Certifying the spin gap of a seven-site cluster with 14 bonds in the Hubbard model

The seven sites have one orbital each, and the 14 bonds are 1–2–3–4–5, 6–7, 1–4, 1–5, 1–6, 1–7, 2–4, 2–5, 2–6, 2–7 and 3–6. The Hamiltonian is H = −t Σ hᵢⱼ + U Σ nᵢ↑nᵢ↓, where hᵢⱼ = Σσ (c†ᵢσ cⱼσ + h.c.) hops along a bond. Here t = 1 and U = 6, so energies are in units of t.

For seven electrons in this finite lattice model, E(S) is the lowest energy with total spin S. Which spin lies lowest, and by how much?

Bounds are rounded outwards (lower ones down, upper ones up, after a tiny safety margin that can shift even round values). Gaps and percentages come from the rounded numbers.

The one-electron levels are −4.2015, −1, −0.5451, 1 (twice), 1.7466 and 2, so seven free electrons leave an open shell, with one in the two orbitals at 1. That level is spanned by |1⟩ − |2⟩ + |4⟩ − |5⟩ and |1⟩ − |2⟩ + |6⟩ − |7⟩. The odd ring on sites 2, 3 and 6 puts the graph outside Lieb's theorem.

S | multiplets | free electrons | E(S) ≤ (numerical eigenvector)
1/2 | 784 | −10.49 | −3.762
3/2 | 392 | −8.95 | −3.208
5/2 | 48 | −6.20 | −2.341
7/2 | 1 | 0.00 | 0.001

The trial states suggest Δ = E(3/2) − E(1/2) ≈ 0.554, but a positive lower bound on Δ needs a lower bound on E(3/2) above −3.762. We minimize ⟨H⟩ over moments for which ⟨A†B⟩ is a positive semidefinite matrix, and verify the dual solution in interval arithmetic. The sector enters as ⟨A†Z⟩ = 0 for Z = Σnᵢ − 7 and the total Sᶻ − S and S⁺, which annihilate a multiplet's top state. Operators that lead to an impossible sector are set to annihilate the state. Moments are averaged over the symmetry (4↔6, 5↔7). Rung 0 draws A and B from 1, cᵢσ, nᵢ, nᵢ↑nᵢ↓, cᵢ↑cᵢ↓ and the spins Sᵢ, and each later rung adds a family, all together with adjoints, spin-rotated images and i ↔ j.

rung | added | moments | seconds | E(1/2) ≥ | E(3/2) ≥ | Δ ≥ | Δ ≤
0 | – | 178 and 178 | 0.1 | −10.343 | −8.739 | −4.977 | 7.135
1 | nᵢ↓cᵢ↑ on the 7 sites | 252 and 252 | 0.1 | −5.350 | −4.478 | −0.716 | 2.142
2 | Sᶻᵢcⱼ↑ + S⁻ᵢcⱼ↓ on the 14 bonds | 886 and 886 | 1.3 | −4.223 | −3.712 | 0.050 | 1.015
3 | Sᶻᵢcₖ↑ + S⁻ᵢcₖ↓ on the 7 pairs i, k two bonds apart | 1393 and 1393 | 3.7 | −4.079 | −3.557 | 0.205 | 0.871
4 | three-site density matrices, ρ ⪰ 0 on the 26 connected triples | 3149 and 3149 | 33 | −4.067 | −3.475 | 0.287 | 0.859
5 | Sᶻᵢ(nⱼ↓ − ½)cⱼ↑ + S⁻ᵢ(nⱼ↑ − ½)cⱼ↓ on the 14 bonds | 3943 and 3943 | 63 | −3.924 | −3.374 | 0.388 | 0.716
6 | c†ᵢσ cⱼσ′ and cᵢσ cⱼσ′ on the 14 bonds | 4243 and 4243 | 60 | −3.918 | −3.361 | 0.401 | 0.710

Rung 2 is the first to prove Δ > 0, and the last bracket is 56% as wide as the expected gap. For the other spins, rung 1 without the condition on S⁺ gives E(S) ≥ −2.859 for all S ≥ 5/2. So the ground state is a doublet, and these bounds put every other spin at least 0.401 higher. Here the sectors are small enough for verified Cholesky factorizations of H − E. With the numerical eigenvectors they give −3.7622 ≤ E(1/2) ≤ −3.7621 and −3.2084 ≤ E(3/2) ≤ −3.2083, so 0.5537 ≤ Δ ≤ 0.5539. The differences of each rung's two lower bounds, 0.872, 0.511, 0.522, 0.592, 0.550 and 0.557 from rung 1 on, are only estimates. At rung 3, a rotation-invariant mixture with only ⟨S²⟩ ≥ 15/4 has 627 moments and gives E(3/2) ≥ −3.799, a loss of 0.242. Keeping Sᶻ = 3/2 but dropping the condition on S⁺ gives −3.559, a loss of 0.002.

Some uncertified moments at rung 6, beside the symmetry-averaged trial states', are:

moment | S = 1/2, optimum | S = 1/2, trial | S = 3/2, optimum | S = 3/2, trial
⟨Sᶻ₁⟩ | 0.118 | 0.196 | 0.181 | 0.172
⟨Sᶻ₂⟩ | 0.233 | 0.337 | 0.256 | 0.312
⟨Sᶻ₃⟩ | −0.007 | −0.053 | 0.152 | −0.036
⟨Sᶻ₄⟩ | 0.088 | 0.120 | 0.208 | 0.308
⟨Sᶻ₅⟩ | −0.010 | −0.110 | 0.248 | 0.218
⟨h₁₂⟩ | 0.127 | 0.113 | 0.148 | 0.139
⟨h₁₄⟩ | 0.385 | 0.307 | 0.475 | 0.357
⟨h₁₅⟩ | 0.695 | 0.733 | 0.503 | 0.623
⟨h₂₃⟩ | 0.489 | 0.397 | 0.478 | 0.560
⟨h₂₄⟩ | 0.286 | 0.188 | 0.277 | 0.164
⟨h₂₅⟩ | 0.542 | 0.544 | 0.490 | 0.473
⟨h₃₄⟩ | 0.770 | 0.839 | 0.616 | 0.677
⟨h₄₅⟩ | 0.641 | 0.663 | 0.421 | 0.326
electrons per orbital at −1.0000 | 1.532 | 1.524 | 1.298 | 1.172
electrons per orbital at −0.5451 | 1.493 | 1.510 | 1.274 | 1.394
electrons per orbital at 1.0000 | 0.704 | 0.687 | 0.872 | 0.876
electrons per orbital at 1.7466 | 0.386 | 0.409 | 0.486 | 0.459
electrons per orbital at 2.0000 | 0.349 | 0.382 | 0.393 | 0.448

For other values of U the first rungs give these lower bounds on Δ.

U | E(1/2) ≤ | E(3/2) ≤ | difference | rung 1 | rung 2 | rung 3
−8 | −29.415 | −23.031 | 6.384 | 5.599 | 5.757 | 5.862
−2 | −14.452 | −12.101 | 2.351 | 2.119 | 2.188 | 2.226
1 | −8.871 | −7.556 | 1.315 | 1.171 | 1.246 | 1.276
2 | −7.447 | −6.317 | 1.130 | 0.662 | 0.893 | 0.984
4 | −5.204 | −4.357 | 0.847 | −0.228 | 0.311 | 0.464
8 | −2.901 | −2.477 | 0.424 | −0.875 | −0.006 | 0.134
16 | −1.584 | −1.358 | 0.226 | −0.640 | 0.096 | 0.172